Cutting the olympicenyl anion into fragments: lower bounds in the extended Hubbard model

The neutral parent is C₁₉H₁₁, with the SMILES [CH]1C=Cc2ccc3ccc4cccc5cc1c2c3c45. Its 19 carbons, numbered in that order, have one π orbital each, and the 23 bonds are 1–2–…–19, 1–16, 4–17, 7–18, 10–19 and 14–19. The Hamiltonian is H = −t Σ hᵢⱼ + U Σ nᵢ↑nᵢ↓ + V Σ (nᵢ − 1)(nⱼ − 1), where hᵢⱼ = Σσ (c†ᵢσ cⱼσ + h.c.) hops along a bond. Here t = 1, U = 8 and V = 1 on the bonds, so energies are in units of t.

We bound E₀, the lowest energy of this finite lattice model with 20 π electrons, using interacting pieces of at most six atoms.

Bounds are rounded outwards (lower ones down, upper ones up, after a tiny safety margin that can shift even round values). Gaps and percentages come from the printed numbers.

From above, the best determinant found, which breaks spin symmetry with |n↑ − n↓| up to 0.92, gives 0.608 and a matrix-product state of bond dimension 200 gives E₀ ≤ −1.902, with a hopping energy of −16.3. For a lower bound, put xᵢ = nᵢ − 1 and qᵢ = xᵢ²/2. Since Σxᵢ = 1, the on-site terms equal 8Σqᵢ + 4, and any multiple μ(Σxᵢ − 1) can be subtracted. If H is cut into pieces, E₀ is at least the sum of their lowest eigenvalues, each taken over all electron numbers N and spins S (Anderson's bound).

Start with the bonds. Each term is shared equally among those of the 23 pieces that contain it. Here μ = 4.2, which leaves a constant of 8.2. Like pieces share a row.

piece | how many | N, S | energy ≥
−h₁₂ + 4(q₁ + q₂) − 2.1(x₁ + x₂) + x₁x₂ | 6 | 3, 1/2 | −1.101
−h₁,₁₆ + 4q₁ + (8/3)q₁₆ − 2.1x₁ − 1.4x₁₆ + x₁x₁₆ | 10 | 2, 0 | −1.185
−h₄,₁₇ + (8/3)(q₄ + q₁₇) − 1.4(x₄ + x₁₇) + x₄x₁₇ | 7 | 2, 0 | −1.334

So E₀ ≥ 8.2 − 6×1.101 − 10×1.185 − 7×1.334 = −19.594. The pieces' ground states disagree: ⟨q₁⟩ is 0.134 in {1, 16} but 0.250 in {1, 2} (the symmetry-averaged trial state has 0.062). Moving a little of a term to the piece where it contributes the higher energy raises the sum.

The next table tunes the shares, then adds a free-electron piece that spans the whole graph (its minimum is −Σ|one-electron levels|), and then lets overlapping pieces trade terms Sᵢ·Sⱼ, xᵢxⱼ and longer hops that cancel in the sum. Each entry has its own tuned μ.

pieces | how many | atoms in each | equal | tuned | free piece | trades | gap/hopping energy | seconds
bonds | 23 | 2 | −19.15 | −18.92 | −13.61 | −13.61 | 72% | 2.6
stars (an atom and its neighbours) | 19 | 3–4 | −7.42 | −5.40 | −5.40 | −5.28 | 21% | 5.6
connected triples | 35 | 3 | −9.63 | −8.04 | −8.02 | −7.83 | 36% | 8.2
hexagons | 5 | 6 | −4.82 | −4.75 | −4.75 | −4.75 | 17% | 16
connected sets of four | 62 | 4 | −8.93 | −4.97 | −4.97 | −4.75 | 17% | 53
bonds with all their neighbours | 23 | 4–6 | −6.73 | −4.35 | −4.35 | −4.10 | 13% | 62

For the bonds with all their neighbours, the three steps remove 49%, 0% and 5% of the equal shares' gap.

Here is a whole certificate on the hexagons, with the shares from the column “tuned” rounded. Here μ = 2.6, which leaves a constant of 6.6. Copies are images under the twofold symmetry of H. A piece's slack is its mean in the symmetry-averaged trial state less its bound.

piece | copies | N, S | energy ≥ | slack
−(h₁₂ + h₁,₁₆ + h₂₃ + h₃₄) − 0.4h₄,₁₇ − 0.5h₁₆,₁₇ + 8(q₁ + q₂ + q₃) + 4(q₄ + q₁₆) + 2.3q₁₇ − 2.6(x₁ + x₂ + x₃) − 1.2x₄ − 1.4x₁₆ − 0.7x₁₇ + x₁x₂ + x₁x₁₆ + x₂x₃ + x₃x₄ + 0.7x₄x₁₇ + 0.5x₁₆x₁₇ | 2 | 7, 1/2 | −2.328 | 0.460
−(h₄₅ + h₅₆ + h₆₇) − 0.6h₄,₁₇ − 0.5h₇,₁₈ − 0.4h₁₇,₁₈ + 4(q₄ + q₇) + 8(q₅ + q₆) + 2.7q₁₇ + 2.4q₁₈ − 1.4x₄ − 2.6(x₅ + x₆) − 1.3x₇ − 0.9x₁₇ − 0.8x₁₈ + x₄x₅ + x₅x₆ + x₆x₇ + 0.3x₄x₁₇ + 0.5x₇x₁₈ + 0.7x₁₇x₁₈ | 2 | 7, 1/2 | −2.293 | 0.660
−(h₁₄,₁₅ + h₁₅,₁₆) − 0.5(h₁₄,₁₉ + h₁₆,₁₇) − 0.6(h₁₇,₁₈ + h₁₈,₁₉) + 4(q₁₄ + q₁₆) + 8q₁₅ + 3(q₁₇ + q₁₉) + 3.2q₁₈ − 1.2(x₁₄ + x₁₆) − 2.6x₁₅ − (x₁₇ + x₁₈ + x₁₉) + x₁₄x₁₅ + x₁₅x₁₆ + 0.5(x₁₄x₁₉ + x₁₆x₁₇) + 0.3(x₁₇x₁₈ + x₁₈x₁₉) | 1 | 7, 1/2 | −2.208 | 0.706

So E₀ ≥ 6.6 − 2×2.328 − 2×2.293 − 2.208 = −4.850. The slacks of all copies add up to 2.946, which is this certificate's gap up to rounding, and 45% of that lies in the piece on {4, 5, 6, 7, 17, 18} and its image. The best entry in the table of all the cuts gives −4.10 ≤ E₀ ≤ −1.902.